The minimal polynomial of five Pauli strings on four qubits

Each site has a spin ½ with Pauli matrices X, Y, Z, and a string is a product of these. Without writing a matrix, find the lowest eigenvalue E₀ of
  (a) H = X₃ − Y₄ + X₂Z₃ − Z₂Z₃ − Z₁Y₃Y₄
  (b) H = 2X₃ + Y₄ − X₂Z₃ − 2Z₂Z₃ + Z₁Y₃Y₄
  (c) H = −2X₃ + 2Y₄ − X₂Z₃ + Z₂Z₃ − Z₁Y₃Y₄
  (d) H = −X₃ − Y₄ − X₂Z₃ − 2Z₂Z₃ + Z₁Y₃Y₄

(a) In H², only commuting pairs leave cross terms:
  2(X₃)(−Y₄) = −2X₃Y₄
  2(−Y₄)(X₂Z₃) = −2X₂Z₃Y₄
  2(−Y₄)(−Z₂Z₃) = 2Z₂Z₃Y₄
  2(−Y₄)(−Z₁Y₃Y₄) = 2Z₁Y₃
Multiplying on,
  H² = 5 − 2X₃Y₄ − 2X₂Z₃Y₄ + 2Z₂Z₃Y₄ + 2Z₁Y₃
  H³ = 7X₃ − 13Y₄ + 7X₂Z₃ − 7Z₂Z₃ − 7Z₁Y₃Y₄
  H⁴ = 41 − 20X₃Y₄ − 20X₂Z₃Y₄ + 20Z₂Z₃Y₄ + 20Z₁Y₃

Try H⁴ = a + bH + cH² + dH³. Four of the coefficients require
  X₃Y₄: −2c = −20
  constant: a + 5c = 41
  X₃: b + 7d = 0
  Y₄: −b − 13d = 0
The only solution is a = −9, b = 0, c = 10, d = 0, and it fits every string. No lower degree works, so the eigenvalues are exactly the roots of x⁴ − 10x² + 9 = (x − 3)(x − 1)(x + 1)(x + 3). The lowest root is −3.

Dividing out that root leaves q(x) = x³ − 3x² − x + 3, with q(E₀) = −48, and the projector on the lowest level is
  q(H)/q(E₀) = (1/4)[1 − (1/2)X₃ + Y₄ − (1/2)X₂Z₃ + (1/2)Z₂Z₃ + (1/2)Z₁Y₃Y₄ − (1/2)X₃Y₄ − (1/2)X₂Z₃Y₄ + (1/2)Z₂Z₃Y₄ + (1/2)Z₁Y₃].
Its trace is 16·(1/4) = 4, the number of ground states, and each coefficient in the bracket is that string's mean over them. As a check, ⟨H⟩ = −1/2 − 1 − 1/2 − 1/2 − 1/2 = −3.

(b) The cross terms are
  2(2X₃)(Y₄) = 4X₃Y₄
  2(Y₄)(−X₂Z₃) = −2X₂Z₃Y₄
  2(Y₄)(−2Z₂Z₃) = −4Z₂Z₃Y₄
  2(Y₄)(Z₁Y₃Y₄) = 2Z₁Y₃
Multiplying on,
  H² = 11 + 4X₃Y₄ − 2X₂Z₃Y₄ − 4Z₂Z₃Y₄ + 2Z₁Y₃
  H³ = 26X₃ + 31Y₄ − 13X₂Z₃ − 26Z₂Z₃ + 13Z₁Y₃Y₄
  H⁴ = 161 + 88X₃Y₄ − 44X₂Z₃Y₄ − 88Z₂Z₃Y₄ + 44Z₁Y₃

Try H⁴ = a + bH + cH² + dH³. Four of the coefficients require
  X₃Y₄: 4c = 88
  constant: a + 11c = 161
  X₃: 2b + 26d = 0
  Y₄: b + 31d = 0
The only solution is a = −81, b = 0, c = 22, d = 0, which fits every string and gives x⁴ − 22x² + 81 = (x² − 2x − 9)(x² + 2x − 9). The factor x² + 2x − 9 first vanishes at −1 − √10 ≈ −4.16 and x² − 2x − 9 first vanishes at 1 − √10 ≈ −2.16. The lowest root is −1 − √10 ≈ −4.1623.

Now q(x) = x³ + (−1 − √10)x² + (−11 + 2√10)x − 9 + 9√10, with q(E₀) = −80 − 8√10, and
  q(H)/q(E₀) = (1/4)[1 − (√10/5)X₃ − Y₄ + (√10/10)X₂Z₃ + (√10/5)Z₂Z₃ − (√10/10)Z₁Y₃Y₄ + (√10/5)X₃Y₄ − (√10/10)X₂Z₃Y₄ − (√10/5)Z₂Z₃Y₄ + (√10/10)Z₁Y₃].
Its trace is 16·(1/4) = 4. As a check, ⟨H⟩ = 2·(−√10/5) − 1 − √10/10 − 2·(√10/5) − √10/10 = −1 − √10.

(c) The cross terms are
  2(−2X₃)(2Y₄) = −8X₃Y₄
  2(2Y₄)(−X₂Z₃) = −4X₂Z₃Y₄
  2(2Y₄)(Z₂Z₃) = 4Z₂Z₃Y₄
  2(2Y₄)(−Z₁Y₃Y₄) = −4Z₁Y₃
Multiplying on,
  H² = 11 − 8X₃Y₄ − 4X₂Z₃Y₄ + 4Z₂Z₃Y₄ − 4Z₁Y₃
  H³ = −38X₃ + 50Y₄ − 19X₂Z₃ + 19Z₂Z₃ − 19Z₁Y₃Y₄
  H⁴ = 233 − 176X₃Y₄ − 88X₂Z₃Y₄ + 88Z₂Z₃Y₄ − 88Z₁Y₃

Try H⁴ = a + bH + cH² + dH³. Four of the coefficients require
  X₃Y₄: −8c = −176
  constant: a + 11c = 233
  X₃: −2b − 38d = 0
  Y₄: 2b + 50d = 0
The only solution is a = −9, b = 0, c = 22, d = 0, which fits every string and gives x⁴ − 22x² + 9 = (x² − 4x − 3)(x² + 4x − 3). The factor x² + 4x − 3 first vanishes at −2 − √7 ≈ −4.65 and x² − 4x − 3 first vanishes at 2 − √7 ≈ −0.65. The lowest root is −2 − √7 ≈ −4.6458.

Now q(x) = x³ + (−2 − √7)x² + (−11 + 4√7)x − 6 + 3√7, with q(E₀) = −112 − 32√7, and
  q(H)/q(E₀) = (1/4)[1 + (2√7/7)X₃ − Y₄ + (√7/7)X₂Z₃ − (√7/7)Z₂Z₃ + (√7/7)Z₁Y₃Y₄ − (2√7/7)X₃Y₄ − (√7/7)X₂Z₃Y₄ + (√7/7)Z₂Z₃Y₄ − (√7/7)Z₁Y₃].
Its trace is 16·(1/4) = 4. As a check, ⟨H⟩ = −2·(2√7/7) + 2·(−1) − √7/7 − √7/7 − √7/7 = −2 − √7.

(d) The cross terms are
  2(−X₃)(−Y₄) = 2X₃Y₄
  2(−Y₄)(−X₂Z₃) = 2X₂Z₃Y₄
  2(−Y₄)(−2Z₂Z₃) = 4Z₂Z₃Y₄
  2(−Y₄)(Z₁Y₃Y₄) = −2Z₁Y₃
Multiplying on,
  H² = 8 + 2X₃Y₄ + 2X₂Z₃Y₄ + 4Z₂Z₃Y₄ − 2Z₁Y₃
  H³ = −10X₃ − 22Y₄ − 10X₂Z₃ − 20Z₂Z₃ + 10Z₁Y₃Y₄
  H⁴ = 92 + 32X₃Y₄ + 32X₂Z₃Y₄ + 64Z₂Z₃Y₄ − 32Z₁Y₃

Try H⁴ = a + bH + cH² + dH³. Four of the coefficients require
  X₃Y₄: 2c = 32
  constant: a + 8c = 92
  X₃: −b − 10d = 0
  Y₄: −b − 22d = 0
The only solution is a = −36, b = 0, c = 16, d = 0, which fits every string and gives x⁴ − 16x² + 36 = (x² − 2x − 6)(x² + 2x − 6). The factor x² + 2x − 6 first vanishes at −1 − √7 ≈ −3.65 and x² − 2x − 6 first vanishes at 1 − √7 ≈ −1.65. The lowest root is −1 − √7 ≈ −3.6458.

Now q(x) = x³ + (−1 − √7)x² + (−8 + 2√7)x − 6 + 6√7, with q(E₀) = −56 − 8√7, and
  q(H)/q(E₀) = (1/4)[1 + (√7/7)X₃ + Y₄ + (√7/7)X₂Z₃ + (2√7/7)Z₂Z₃ − (√7/7)Z₁Y₃Y₄ + (√7/7)X₃Y₄ + (√7/7)X₂Z₃Y₄ + (2√7/7)Z₂Z₃Y₄ − (√7/7)Z₁Y₃].
Its trace is 16·(1/4) = 4. As a check, ⟨H⟩ = −√7/7 − 1 − √7/7 − 2·(2√7/7) − √7/7 = −1 − √7.